7 repelling beads joined by 10 springs

Classical beads a to g move in three dimensions. Each of the springs ab, ac, ae, ag, bc, bg, cd, cg, de, df has the energy r²/2, and each of the 21 pairs of beads adds 1/r, r being their distance. Springs can cross. Enclose the lowest energy E₀.

Bounds are rounded outwards (lower ones down, upper ones up), the best c down, and energies in other dimensions up. Gaps come from the printed bounds.

For any w > 0, 1/r ≥ m(w) − wr²/2 with m = (3/2)w^(1/3), and equality at w = 1/r³. Giving each pair a weight w leaves Σ m(w) plus a quadratic form in the positions, with the matrix Ω = L − L(w), where L is the springs' graph Laplacian and L(w) that of the weights. So Ω ⪰ 0 proves E₀ ≥ Σ m(w).

Equal weights. The degrees are 4, 3, 4, 3, 2, 1, 3, and det(λ − L) = λ(λ − 4)(λ⁵ − 16λ⁴ + 94λ³ − 246λ² + 274λ − 98). Its lowest nonzero root, 0.6638, must cover the eigenvalue 7w of L(w), so w = 0.09482 (rounded down) and E₀ ≥ 14.36.

Paths. There are 10, 8, 3 pairs at graph distances D = 1, 2, 3. Try w = c/D³. By Cauchy–Schwarz a pair's r² is at most D times the sum of r² along a shortest path, so it loads each spring there by c/D², shared equally among such paths. The loads, divided by c, are
cd: 1 + 4/4 + (5/2)/9 = 2.2778
df: 1 + 2/4 + 3/9 = 1.8333
ae: 1 + 3/4 + (1/2)/9 = 1.8056
de: 1 + 2/4 + (1/2)/9 = 1.5556
bc cg: 1 + 1/4 + 1/9 = 1.3611
ac: 1 + 1/4 + (1/2)/9 = 1.3056
ab ag: 1 + 1/4 = 1.25
bg: 1
Loads up to 1 keep Ω ⪰ 0, so c ≈ 0.4390. The unrounded c gives m ≈ 1.1400, 0.5700, 0.3800 and E₀ ≥ 17.10. Testing Ω directly allows c = 0.5771, for 18.73.

Free weights. E is convex in the Gram matrix of the beads, so its minimum in 6 dimensions is easy to find, and its unrounded distances give the best w, here rounded down.
pairs | D | r | w | m
ab ag | 1 | 1.084 | 0.784 | 1.38313
ac | 1 | 1.010 | 0.971 | 1.48536
ae | 1 | 1.275 | 0.482 | 1.17609
bc cg | 1 | 1.114 | 0.722 | 1.34567
bg | 1 | 0.953 | 1.15 | 1.57153
cd | 1 | 1.426 | 0.344 | 1.05102
de | 1 | 1.203 | 0.574 | 1.24660
df | 1 | 1.235 | 0.53 | 1.21390
ad | 2 | 1.875 | 0.151 | 0.79876
bd dg | 2 | 2.433 | 0.0694 | 0.61642
be eg | 2 | 2.221 | 0.0912 | 0.67519
ce | 2 | 1.600 | 0.244 | 0.93732
cf | 2 | 2.573 | 0.0587 | 0.58296
ef | 2 | 2.254 | 0.0872 | 0.66517
af | 3 | 3.109 | 0.0332 | 0.48210
bf fg | 3 | 3.602 | 0.0213 | 0.41580
Ω has the diagonal 0.795, 0.162, 0.938, 1.262, 0.43, 0.248, 0.162, and exact elimination finds only the positive pivots 0.795, 0.103, 0.147, 0.304, 0.001, 0.0008. So E₀ ≥ 20.0832. Weights of 14 digits (<0.01 s) give 20.092876, and with the best of 150 descents in 3D,
20.092876 ≤ E₀ ≤ 20.092877.

Relative to the upper bound, the gap is 29% with equal weights, 15% with paths, 6.8% with the best c and under 0.0001% with free weights. The relaxed optimum spans 3 dimensions (numerically), with Σx² = 10.5, 1.69, 0.454 along its principal axes. The best energies found in 1D (22.3583) and in 2D (20.2734) obey the same bound.